Sharing the field among bonds: the XYZ model in a field on a star with four arms

Each site has a spin ½ with Pauli matrices X, Y, Z, and a string is a product of these. Enclose the lowest eigenvalue E₀ of
  (a) H = −8X₁X₂ − 3Y₁Y₂ + Z₁Z₂ − 8X₁X₃ − 3Y₁Y₃ + Z₁Z₃ − 8X₁X₄ − 3Y₁Y₄ + Z₁Z₄ − 8X₁X₅ − 3Y₁Y₅ + Z₁Z₅ − 24Z₁ − 6Z₂ − 6Z₃ − 6Z₄ − 6Z₅
  (b) H = −5X₁X₂ − 2Y₁Y₂ − Z₁Z₂ − 3X₁X₃ + Z₁Z₃ − 3X₁X₄ + Z₁Z₄ − 8X₁X₅ − 2Y₁Y₅ − 10Z₁ − 2Z₂ − 2Z₃ − 2Z₄ − 4Z₅
  (c) H = −5X₁X₂ − Y₁Y₂ − Z₁Z₂ − 5X₁X₃ − Y₁Y₃ − Z₁Z₃ − 5X₁X₄ − Y₁Y₄ − Z₁Z₄ − 5X₁X₅ − Y₁Y₅ − Z₁Z₅ − 8Z₁ − 8Z₂ − 8Z₃ − 8Z₄ − 8Z₅
  (d) H = −5X₁X₂ − 2Y₁Y₂ − Z₁Z₂ − 5X₁X₃ − 2Y₁Y₃ − Z₁Z₃ − 5X₁X₄ − 2Y₁Y₄ − Z₁Z₄ − 8X₁X₅ − 2Y₁Y₅ − 10Z₁ − 2Z₂ − 2Z₃ − 2Z₄ − 4Z₅

Bounds are rounded outwards (lower ones down, upper ones up). Percentages come from the rounded numbers as printed.

(a) Giving each term its own lowest eigenvalue, E₀ ≥ −96. On one bond, ZZ = q = ±1 is conserved, so YY = −qXX and the second Z is q times the first. That leaves two anticommuting strings, so xXX + yYY + zZZ with fields −b and −b′ has the lowest level qz − √((x − qy)² + (b + qb′)²), listed below for q = 1 and then −1. Each site's field may be divided among its bonds so as to raise the total. Split H into the left sides of
  −8X₁X₂ − 3Y₁Y₂ + Z₁Z₂ − 6Z₁ − 6Z₂ ≥ min(1 − √(5² + 12²), −1 − √(11² + 0²)) = −12
  −8X₁X₃ − 3Y₁Y₃ + Z₁Z₃ − 6Z₁ − 6Z₃ ≥ −12
  −8X₁X₄ − 3Y₁Y₄ + Z₁Z₄ − 6Z₁ − 6Z₄ ≥ −12
  −8X₁X₅ − 3Y₁Y₅ + Z₁Z₅ − 6Z₁ − 6Z₅ ≥ −12
So E₀ ≥ −48.

Both values of q tie on every bond, as these fields are tuned to make a product state exact. With ⟨Z⟩ = 2/3 and ⟨X⟩ = √5/3 on every site, ⟨H⟩ = −32·(5/9) + 4·(4/9) − 48·(2/3) = −48. The bounds meet, so E₀ = −48.

(b) Term by term, E₀ ≥ −46. Split H into the left sides of
  −5X₁X₂ − 2Y₁Y₂ − Z₁Z₂ − 2Z₁ − 2Z₂ ≥ min(−1 − √(3² + 4²), 1 − √(7² + 0²)) = −6
  −3X₁X₃ + Z₁Z₃ − 2Z₁ − 2Z₃ ≥ min(1 − √(3² + 4²), −1 − √(3² + 0²)) = −4
  −3X₁X₄ + Z₁Z₄ − 2Z₁ − 2Z₄ ≥ −4
  −8X₁X₅ − 2Y₁Y₅ − 4Z₁ − 4Z₅ ≥ min(−√(6² + 8²), −√(10² + 0²)) = −10
So E₀ ≥ −24.

With ⟨Z⟩ = 1/2 and ⟨X⟩ = √3/2 on every site, ⟨H⟩ = −19·(3/4) + 1/4 − 20·(1/2) = −24. The bounds meet, so E₀ = −24.

(c) Term by term, E₀ ≥ −68. Split H into the left sides of
  −5X₁X₂ − Y₁Y₂ − Z₁Z₂ − 2Z₁ − 8Z₂ ≥ min(−1 − √(4² + 10²), 1 − √(6² + 6²)) = −1 − 2√29
  −5X₁X₃ − Y₁Y₃ − Z₁Z₃ − 2Z₁ − 8Z₃ ≥ −1 − 2√29
  −5X₁X₄ − Y₁Y₄ − Z₁Z₄ − 2Z₁ − 8Z₄ ≥ −1 − 2√29
  −5X₁X₅ − Y₁Y₅ − Z₁Z₅ − 2Z₁ − 8Z₅ ≥ −1 − 2√29
So E₀ ≥ −4 − 8√29 ≥ −47.0814.

For an upper bound, start from the state with Z₁ = Z₂ = Z₃ = Z₄ = Z₅ = 1. With c = cos θ and s = sin θ, U = exp(iθG/2) has U†PU = cP + i·sPG if P anticommutes with G. Apply U in turn for
  G = X₁Y₅, c₁ = 40/41, s₁ = −9/41
  G = X₁Y₃, c₂ = 40/41, s₂ = −9/41
  G = X₁Y₂, c₃ = 40/41, s₃ = −9/41
  G = X₁Y₄, c₄ = 40/41, s₄ = −9/41
Only products of the fixed strings have nonzero means in the starting state, so ⟨X₁X₂⟩ = −s₃ = 9/41, ⟨Y₁Y₂⟩ = c₁c₂s₃c₄ = −576000/2825761, ⟨Z₁Z₂⟩ = c₁c₂c₄ = 64000/68921, ⟨X₁X₃⟩ = −s₂ = 9/41, ⟨Y₁Y₃⟩ = c₁s₂c₃c₄ = −576000/2825761, ⟨Z₁Z₃⟩ = c₁c₃c₄ = 64000/68921, ⟨X₁X₄⟩ = −s₄ = 9/41, ⟨Y₁Y₄⟩ = c₁c₂c₃s₄ = −576000/2825761, ⟨Z₁Z₄⟩ = c₁c₂c₃ = 64000/68921, ⟨X₁X₅⟩ = −s₁ = 9/41, ⟨Y₁Y₅⟩ = s₁c₂c₃c₄ = −576000/2825761, ⟨Z₁Z₅⟩ = c₂c₃c₄ = 64000/68921, ⟨Z₁⟩ = c₁c₂c₃c₄ = 2560000/2825761, ⟨Z₂⟩ = c₃ = 40/41, ⟨Z₃⟩ = c₂ = 40/41, ⟨Z₄⟩ = c₄ = 40/41, ⟨Z₅⟩ = c₁ = 40/41. This gives ⟨H⟩ = −5·(9/41) + 576000/2825761 − 64000/68921 − 5·(9/41) + 576000/2825761 − 64000/68921 − 5·(9/41) + 576000/2825761 − 64000/68921 − 5·(9/41) + 576000/2825761 − 64000/68921 − 8·(2560000/2825761) − 8·(40/41) − 8·(40/41) − 8·(40/41) − 8·(40/41) ≤ −45.7564.

Hence −47.0814 ≤ E₀ ≤ −45.7564, a gap of 2.9% of the trial energy's depth below the spectrum's mean (at 0). Numerically (uncertified) E₀ ≈ −45.8848, so the lower bound has 90% of the slack.

(d) Term by term, E₀ ≥ −54. Split H into the left sides of
  −5X₁X₂ − 2Y₁Y₂ − Z₁Z₂ − 2Z₁ − 2Z₂ ≥ min(−1 − √(3² + 4²), 1 − √(7² + 0²)) = −6
  −5X₁X₃ − 2Y₁Y₃ − Z₁Z₃ − 2Z₁ − 2Z₃ ≥ −6
  −5X₁X₄ − 2Y₁Y₄ − Z₁Z₄ − 2Z₁ − 2Z₄ ≥ −6
  −8X₁X₅ − 2Y₁Y₅ − 4Z₁ − 4Z₅ ≥ min(−√(6² + 8²), −√(10² + 0²)) = −10
So E₀ ≥ −28.

With ⟨Z⟩ = 1/2 and ⟨X⟩ = √3/2 on every site, ⟨H⟩ = −23·(3/4) − 3·(1/4) − 20·(1/2) = −28. The bounds meet, so E₀ = −28.